29 free fermions in a polyomino of 15 squares

· A B C ·
D E F · ·
G H I J ·
K L M N O

A to O are unit squares. Spinless fermions fill the lowest 29 levels λₙ of the continuum −∇² in their union, which has hard walls. Bound each level and the total energy. Which level is sin πx sin πy?

Bounds are rounded outwards (lower ones down, upper ones up). Gaps and percentages come from the printed bounds.

With area 15, the Li–Yau bound on the sum is 2π×29²/15 ≥ 352.2. Cutting the region into rectangles, and freeing each side that isn't entirely wall, lowers every level. A rectangle's levels are π² times the sum of (half-waves/length)² along x and y:

piece | size | hard on | levels/π²
ABC | 3×1 | left, right, top | (1/3)² + (1/2)² = 13/36; (2/3)² + (1/2)² = 25/36; 1 + (1/2)² = 5/4; (4/3)² + (1/2)² = 73/36; (1/3)² + (3/2)² = 85/36; too high: (2/3)² + (3/2)² = 97/36
DEFGHIKLM | 3×3 | left, bottom | (1/6)² + (1/6)² = 1/18; (1/6)² + (1/2)² = 5/18; (1/2)² + (1/6)² = 5/18; (1/2)² + (1/2)² = 1/2; (1/6)² + (5/6)² = 13/18; (5/6)² + (1/6)² = 13/18; (1/2)² + (5/6)² = 17/18; (5/6)² + (1/2)² = 17/18; (1/6)² + (7/6)² = 25/18; (5/6)² + (5/6)² = 25/18; (7/6)² + (1/6)² = 25/18; (1/2)² + (7/6)² = 29/18; (7/6)² + (1/2)² = 29/18; (5/6)² + (7/6)² = 37/18; (7/6)² + (5/6)² = 37/18; (1/6)² + (3/2)² = 41/18; (3/2)² + (1/6)² = 41/18; (1/2)² + (3/2)² = 5/2; (3/2)² + (1/2)² = 5/2; too high: (7/6)² + (7/6)² = 49/18
J | 1×1 | right, top | (1/2)² + (1/2)² = 1/2; (1/2)² + (3/2)² = 5/2; (3/2)² + (1/2)² = 5/2; too high: (3/2)² + (3/2)² = 9/2
NO | 2×1 | right, bottom | (1/4)² + (1/2)² = 5/16; (3/4)² + (1/2)² = 13/16; (5/4)² + (1/2)² = 29/16; (1/4)² + (3/2)² = 37/16; too high: (3/4)² + (3/2)² = 45/16

Hard partitions raise every level:

piece | size | levels/π²
ABC | 3×1 | (1/3)² + 1 = 10/9; (2/3)² + 1 = 13/9; 1 + 1 = 2; (4/3)² + 1 = 25/9; (5/3)² + 1 = 34/9; too high: (1/3)² + 2² = 37/9
DEFGHIKLM | 3×3 | (1/3)² + (1/3)² = 2/9; (1/3)² + (2/3)² = 5/9; (2/3)² + (1/3)² = 5/9; (2/3)² + (2/3)² = 8/9; (1/3)² + 1 = 10/9; 1 + (1/3)² = 10/9; (2/3)² + 1 = 13/9; 1 + (2/3)² = 13/9; (1/3)² + (4/3)² = 17/9; (4/3)² + (1/3)² = 17/9; 1 + 1 = 2; (2/3)² + (4/3)² = 20/9; (4/3)² + (2/3)² = 20/9; 1 + (4/3)² = 25/9; (4/3)² + 1 = 25/9; (1/3)² + (5/3)² = 26/9; (5/3)² + (1/3)² = 26/9; (2/3)² + (5/3)² = 29/9; (5/3)² + (2/3)² = 29/9; (4/3)² + (4/3)² = 32/9; 1 + (5/3)² = 34/9; (5/3)² + 1 = 34/9; too high: (1/3)² + 2² = 37/9
J | 1×1 | 1 + 1 = 2; too high: 1 + 2² = 5
NO | 2×1 | (1/2)² + 1 = 5/4; 1 + 1 = 2; (3/2)² + 1 = 13/4; too high: (1/2)² + 2² = 17/4

Crouzeix–Raviart levels μₙ on triangles of diameter at most h give 1/λₙ ≤ 1/μₙ + (0.1893h)² (Liu). This proves λ₃₃ ≥ 35, which lets the Lehmann–Goerisch method turn 32 piecewise polynomial Ritz functions into lower bounds. Level by level, there are four lower bounds and two upper ones:

n | ≥ cut | ≥ enclosing 5×4 box | ≥ Liu | ≥ Lehmann | ≤ Ritz | ≤ partitioned
1 | 0.54 | 1.01 | 1.73 | 1.74384 | 1.74385 | 2.20
2 | 2.74 | 2.19 | 3.72 | 3.74355 | 3.74356 | 5.49
3 | 2.74 | 2.86 | 4.16 | 4.18203 | 4.18204 | 5.49
4 | 3.08 | 4.04 | 6.35 | 6.37801 | 6.37803 | 8.78
5 | 3.56 | 4.16 | 6.69 | 6.72167 | 6.72168 | 10.97
6 | 4.93 | 5.94 | 8.47 | 8.52199 | 8.52201 | 10.97
7 | 4.93 | 6.02 | 9.72 | 9.79217 | 9.79219 | 10.97
8 | 6.85 | 6.93 | 10.34 | 10.41866 | 10.41868 | 12.34
9 | 7.12 | 7.13 | 11.39 | 11.45685 | 11.45686 | 14.26
10 | 7.12 | 8.78 | 12.33 | 12.41519 | 12.41521 | 14.26
11 | 8.01 | 9.10 | 12.94 | 13.02945 | 13.02948 | 14.26
12 | 9.32 | 10.26 | 13.53 | 13.61064 | 13.61066 | 18.65
13 | 9.32 | 10.48 | 15.72 | 15.82257 | 15.82260 | 18.65
14 | 12.33 | 11.44 | 16.51 | 16.61805 | 16.61807 | 19.74
15 | 13.70 | 11.86 | 17.06 | 17.20466 | 17.20469 | 19.74
16 | 13.70 | 12.33 | 17.19 | 17.33861 | 17.33863 | 19.74
17 | 13.70 | 13.42 | 19.60 | 19.73920 | 19.73921 | 19.74
18 | 15.90 | 14.82 | 19.76 | 19.96274 | 19.96281 | 21.94
19 | 15.90 | 15.42 | 20.62 | 20.80111 | 20.80114 | 21.94
20 | 17.88 | 15.81 | 22.97 | 23.23744 | 23.23752 | 27.42
21 | 20.01 | 16.18 | 23.01 | 23.27408 | 23.27421 | 27.42
22 | 20.28 | 16.67 | 23.82 | 24.09707 | 24.09721 | 27.42
23 | 20.28 | 17.00 | 24.83 | 25.08989 | 25.09011 | 28.52
24 | 22.48 | 18.97 | 25.05 | 25.30047 | 25.30072 | 28.52
25 | 22.48 | 19.73 | 26.12 | 26.41749 | 26.41775 | 31.81
26 | 22.82 | 19.76 | 28.12 | 28.46940 | 28.46999 | 31.81
27 | 23.30 | 19.96 | 29.16 | 29.55872 | 29.55942 | 32.08
28 | 24.67 | 21.73 | 30.53 | 30.93244 | 30.93367 | 35.10
29 | 24.67 | 21.81 | 30.59 | 30.98405 | 30.98557 | 37.29

Below, bracketing sums the cut and partitioned columns, and the finer Liu row and the last row sum theirs. The other rows are separate runs. Rows with a polynomial degree use Lehmann–Goerisch and Ritz, on meshes that are plain or graded towards the re-entrant corners. Liu's totals are compared with the last upper bound.

method | size | total ≥ | total ≤ | gap/upper | time
bracketing | 4 and 4 pieces | 374 | 578 | 35% | –
Liu, h = 0.35 | 680 edges | 434.2 | – | 13% | 0.1 s
Liu, h = 0.088 | 11360 edges | 492.0 | – | 0.98% | 3.1 s
degree 2 | 201 functions | no bound, as Ritz value 32 is 36.54 | 519.6 | – | 30 ms
degree 3 | 481 functions | 489.3 | 498.4 | 1.8% | 0.1 s
degree 3, graded | 889 functions | 492.9 | 497.8 | 0.98% | 0.2 s
degree 5, graded | 3721 functions | 496.8620 | 496.8676 | 0.0011% | 0.6 s

The function sin πx sin πy vanishes on every grid line, so 2π² = 19.739… is an exact level. Only the enclosure of λ₁₇ contains it, so it is that level, and simple. It has 15 nodal domains, where Courant's theorem allows 17.